An electron and a repulsive charge in a spherical cavity with a harmonic potential and a Neumann wall: local-energy bounds

In effective atomic units, H = −½∇² + 1/r + 0.005r² acts in the 3D continuum region r < 5, with ∂ψ/∂r = 0 at r = 5. Bound E, the lowest level with ℓ = 0, from both sides. Levels are counted within that sector.

Bounds, including intermediate ones, are rounded outwards (lower ones down, upper ones up). Gaps and shortfalls come from the printed numbers.

Since 1/r + 0.005r² ≥ 0.322, and the lowest level without it is at least 0, E ≥ 0.3220.

Put r = 5x and write the radial function as f(x). On 0 < x < 1,
  Hf = [−4x f″ − 8f′ + (40 + 25x³)f]/(200x).
The boundary condition is f′(1) = 0. If f > 0 inside, E lies between the extremes of the local energy e = Hf/f (Barta). For e to stay finite, f needs f′(0) = 5f(0) (the cusp).

For f = a₀ + a₁x + a₂x² that means 5a₀ − a₁ = 0 and a₁ + 2a₂ = 0, so f = 2 + 10x − 5x². Then e = (104 − 40x + 10x² + 50x³ − 25x⁴)/(80 + 400x − 200x²), which is least near x = 0.83 and greatest at x = 0, so 0.344 ≤ E ≤ 1.3.

Degree 3 allows:
  f = 1 + 5x + 5x² − 5x³,
  f′ = 5 + 10x − 15x²,
  f″ = 10 − 30x,
  200x·Hf = 80x + 440x² − 175x³ + 125x⁴ + 125x⁵ − 125x⁶,
  e = (16 + 88x − 35x² + 25x³ + 25x⁴ − 25x⁵)/(40 + 200x + 200x² − 200x³).
Expand both polynomials in x^j(1 − x)^(5 − j):
j | numerator | denominator | ratio
0 | 16 | 40 | 0.400
1 | 168 | 400 | 0.420
2 | 477 | 1400 | 0.341
3 | 608 | 2000 | 0.304
4 | 402 | 1200 | 0.335
5 | 94 | 240 | 0.392
The denominators are positive, so f has no other zero and e is a weighted mean of the ratios. Rows 3 and 1 prove 0.304 ≤ E ≤ 0.420. Subdivision sharpens that to 0.332 ≤ E ≤ 0.404, with e least near x = 0.57.

Degree 8 does better:
  f = 28 + 140x + 150x² − 84x³ − 162x⁴ − 5x⁵ + 175x⁶ − 99x⁷ + 16x⁸,
  f′ = 140 + 300x − 252x² − 648x³ − 25x⁴ + 1050x⁵ − 693x⁶ + 128x⁷,
  f″ = 300 − 504x − 1944x² − 100x³ + 5250x⁴ − 4158x⁵ + 896x⁶,
  200x·Hf = 2000x + 10032x² + 10300x³ − 2380x⁴ − 25850x⁵ + 27076x⁶ − 12618x⁷ + 515x⁸ + 4375x⁹ − 2475x¹⁰ + 400x¹¹,
  e = (2000 + 10032x + 10300x² − 2380x³ − 25850x⁴ + 27076x⁵ − 12618x⁶ + 515x⁷ + 4375x⁸ − 2475x⁹ + 400x¹⁰)/(5600 + 28000x + 30000x² − 16800x³ − 32400x⁴ − 1000x⁵ + 35000x⁶ − 19800x⁷ + 3200x⁸).
Expand both polynomials in x^j(1 − x)^(10 − j):
j | numerator | denominator | ratio
0 | 2000 | 5600 | 0.35714
1 | 30032 | 84000 | 0.35752
2 | 190588 | 534000 | 0.35691
3 | 681172 | 1903200 | 0.35791
4 | 1508578 | 4218000 | 0.35765
5 | 2166828 | 6071000 | 0.35691
6 | 2056744 | 5760000 | 0.35707
7 | 1279991 | 3578200 | 0.35772
8 | 502794 | 1405000 | 0.35786
9 | 113656 | 318000 | 0.35741
10 | 11375 | 31800 | 0.35770
Rows 2 and 3, rounded outwards, prove 0.35690 ≤ E ≤ 0.35791. Subdivision sharpens that to 0.35714 ≤ E ≤ 0.35771, with e least at x = 0.

The next level in the sector is Δ ≈ 0.591 higher. Polynomials fitted to flatten e about a numerical solution's energy, checked exactly, give:
degree | lower | upper | gap/Δ | seconds
4 | 0.334 | 0.385 | 0.086 | 0.006
6 | 0.3563 | 0.3588 | 0.0042 | 0.01
8 | 0.357529 | 0.357603 | 1.3e-4 | 0.01
10 | 0.3575655 | 0.3575671 | 2.7e-6 | 0.02
13 | 0.3575662902 | 0.3575662952 | 8.5e-9 | 0.03

At E ≈ 0.35757 the eigenfunction's series begins 1 + 5x + 5.35x² − 2.99x³ − 5.97x⁴ + 0.833x⁵, and f/28 begins 1 + 5x + 5.36x² − 3x³ − 5.79x⁴ − 0.179x⁵. The printed f of degree 8 has ⟨r⟩ ≈ 3.995, against 3.994 for the eigenfunction (both uncertified). Its bounds are 9.6e-4 Δ apart, while its mean energy is only 2.1e-8 Δ above E (from unrounded values). The comparison bound falls short of the best upper bound by 0.060 Δ (potential's minimum).

Local-energy bounds on the lowest level at four values of ℓ:
ℓ | lower | upper
0 | 0.35756 | 0.35757
1 | 0.42961 | 0.42962
2 | 0.55933 | 0.55934
3 | 0.73967 | 0.73968
So E lies below every level of ℓ = 1, 2 and 3.